Free energy of the Ising ferromagnet on the bilayer square lattice with two types of bond

The infinite bilayer square lattice has sites A and B in each cell (x,y). With a bare letter meaning cell 0, the bonds of type 1 are the translates of A–A(1,0), A–A(0,1) and A–B; those of type 2 are the translates of B–B(1,0) and B–B(0,1). Each site has a spin + or −, and δᵢⱼ is 1 for equal spins and 0 otherwise. The Boltzmann weight has a factor (6/5)^δᵢⱼ for each bond of type 1 and (3/2)^δᵢⱼ for each bond of type 2. Up to a shift of the energy's zero, that is H = −ΣJσᵢσⱼ with βJ₁ = 0.091 and βJ₂ = 0.203. Z sums these weights on a box of N sites with free boundaries. Bound p = lim (ln Z)/N, which is −βf per site.

Bounds are rounded outwards (lower ones down, upper ones up). Gaps and percentages come from the printed numbers.

The best product state found is uniform. By Gibbs–Bogoliubov, p is at least any state's entropy plus its mean log weight, here ln 2 + (3/4) ln(6/5) + (1/2) ln(3/2), so p ≥ 1.0326.

Order the sites by y, then x, then letter, and write the weight as a product of one factor W per site, which depends on that site and on a few earlier ones, its shield. Summing over the last site turns its W into a number R(shield), and so on backwards, so each site multiplies Z by between min R and max R. Moving a positive factor from some sites in one W to their translates in another leaves p unchanged, and can make R more even. Each site is numbered 0, and its shield 1, 2, … is the first k of its list, but always includes those before the semicolon, with which it interacts.
A: A(−1,0), A(0,−1); B(−1,0), B(0,−1), A(1,−1), B(1,−1), B(2,−1), A(2,−1), B(3,−1), B(−2,0), B(4,−1), A(3,−1)
B: A, B(−1,0), B(0,−1); B(1,−1), B(2,−1), B(3,−1), B(−2,0), A(1,−1), A(−1,0), A(2,−1), B(4,−1), B(−3,0)
Shield states are listed up to reversing all spins.

With nothing moved, only the sites that interact with site 0 matter.
A: W = (6/5)^(δ₀₁ + δ₀₂), so R(++) = 36/25 + 1 = 61/25, R(+−) = 2×6/5 = 12/5.
B: W = (6/5)^δ₀₁ · (3/2)^(δ₀₂ + δ₀₃), so R(+++) = 27/10 + 1 = 37/10, R(++−) = R(+−+) = 9/5 + 3/2 = 33/10, R(+−−) = 6/5 + 9/4 = 69/20.
Hence 12/5 × 33/10 ≤ e^(2p) ≤ 61/25 × 37/10, and 1.034 ≤ p ≤ 1.101.

At k = 4, move factors from 1,2 of B to 0,3 of A; 1,3 of B to 0,4 of A; 2,3 of B to 0,4 of B and 3,4 of B to 2,0 of B.
A: W = (6/5)^(δ₀₁ + δ₀₂) · (28/27)^δ₀₃ · (25/24)^δ₀₄, so R(++++) = 1.556 + 1 = 2.556, R(+++−) = 1.493 + 1.042 = 2.535, R(++−+) = 1.500 + 1.037 = 2.537, R(++−−) = 1.440 + 1.080 = 2.520, R(+−++) = R(+−−−) = 1.296 + 1.200 = 2.496, R(+−+−) = R(+−−+) = 1.244 + 1.250 = 2.494.
B: W = (6/5)^δ₀₁ · (3/2)^(δ₀₂ + δ₀₃) · (27/28)^δ₁₂ · (24/25)^δ₁₃ · (14/13)^(δ₀₄ − δ₂₃) · (69/68)^(δ₀₂ − δ₃₄), so R(++++) = 3.347, R(+++−) = 3.281, R(++−+) = 3.343, R(++−−) = 1.736 + 1.535 = 3.271, R(+−++) = 3.274, R(+−+−) = 3.302, R(+−−+) = 3.320, R(+−−−) = 1.098 + 2.250 = 3.348.
Hence, rounding outwards, 2.494 × 3.270 ≤ e^(2p) ≤ 2.556 × 3.349, and 1.049 ≤ p ≤ 1.074.

At k = 5, move factors from 1,2 of A to 0,5 of A; 1,2 of B to 0,3 of A; 1,3 of B to 0,4 of A; 2,3 of B to 0,4 of B; 2,4 of B to 0,5 of B and 3,4 of B to 2,0 of B.
A: W = (6/5)^(δ₀₁ + δ₀₂) · (98/97)^(δ₀₅ − δ₁₂) · (29/28)^δ₀₃ · (28/27)^δ₀₄, so R(+++++) = 1.54667 + 0.98980 ≈ 2.536, R(++++−) = 2.531, R(+++−+) = 2.518, R(+++−−) = 2.513, R(++−++) = 2.518, R(++−+−) = 2.514, R(++−−+) = 2.503, R(++−−−) = 1.425 + 1.074 = 2.499, R(+−+++) = R(+−−−−) = 2.502, R(+−++−) = R(+−−−+) = 2.501, R(+−+−+) = R(+−−+−) = 2.500, R(+−+−−) = R(+−−++) = 2.500.
B: W = (6/5)^δ₀₁ · (3/2)^(δ₀₂ + δ₀₃) · (28/29)^δ₁₂ · (27/28)^δ₁₃ · (13/12)^(δ₀₄ − δ₂₃) · (66/65)^(δ₀₅ − δ₂₄) · (57/56)^(δ₀₂ − δ₃₄), so R(+++++) = 3.345, R(++++−) = 3.320, R(+++−+) = 3.329, R(+++−−) = 3.307, R(++−++) = 3.343, R(++−+−) = 3.336, R(++−−+) = 3.306, R(++−−−) = 1.738 + 1.565 = 3.303, R(+−+++) = 3.322, R(+−++−) = 3.316, R(+−+−+) = 3.306, R(+−+−−) = 3.304, R(+−−++) = 3.332, R(+−−+−) = 1.200 + 2.147 = 3.347, R(+−−−+) = 3.304, R(+−−−−) = 3.322.
Hence, rounding outwards, 2.499 × 3.303 ≤ e^(2p) ≤ 2.537 × 3.347, and 1.055 ≤ p ≤ 1.070.

Next, arbitrary moved factors are optimized for each side separately, the lower one by a local search. The upper bound is then the Markov entropy decomposition, which replaces the entropy per site by that of a site given its shield. Gaps are relative to Δ = p − 1.0326, the gain over uniformly random states, which is 0.0278 at the midpoint of the best bounds.
k | shield states | p ≥ | p ≤ | gap/Δ | time
2 | 6 | 1.034 | 1.101 | 241% | 0.07 s
3 | 8 | 1.034 | 1.084 | 180% | 0.07 s
4 | 16 | 1.051 | 1.069 | 65% | 0.09 s
5 | 32 | 1.0565 | 1.0644 | 28% | 0.1 s
6 | 64 | 1.0583 | 1.0625 | 15% | 0.1 s
8 | 256 | 1.0598 | 1.0610 | 4.3% | 0.2 s
10 | 1,024 | 1.06006 | 1.06063 | 2.1% | 1 s
12 | 4,096 | 1.06023 | 1.06051 | 1.0% | 18 s

Adding B(0,−1) for A and B(1,−1) for B at k = 4 divides the gap by 2.8, while adding B(−1,0) for A at k = 3 removes 25% of it. The Bethe approximation, 1.05926, lies 3.5% of Δ below the best lower bound. At k = 8, the upper bound is 1.101 with nothing moved, no better with one-site factors, 1.0611 with pairs, no better with triples and 1.0610 with four-site factors, as with all factors.

The local distribution that attains the k = 12 upper bound has, uncertified, ⟨δᵢⱼ⟩ = 0.549 on type 1 and ⟨δᵢⱼ⟩ = 0.611 on type 2, against 0.500 and 0.500 in the product state. With the weight (3/2)^(δᵢⱼ) changed to w^(δᵢⱼ), the bounds on p are these.
w | product state ≥ | k = 8 ≥ | k = 8 ≤
8/7 | 0.896 | 0.90511 | 0.90530
5/4 | 0.941 | 0.95395 | 0.95427
4/3 | 0.973 | 0.99041 | 0.99091
3/2 | 1.032 | 1.0598 | 1.0610
5/3 | 1.085 | 1.1251 | 1.1278
2 | 1.216 | 1.2456 | 1.2545
3 | 1.591 | 1.5971 | 1.6009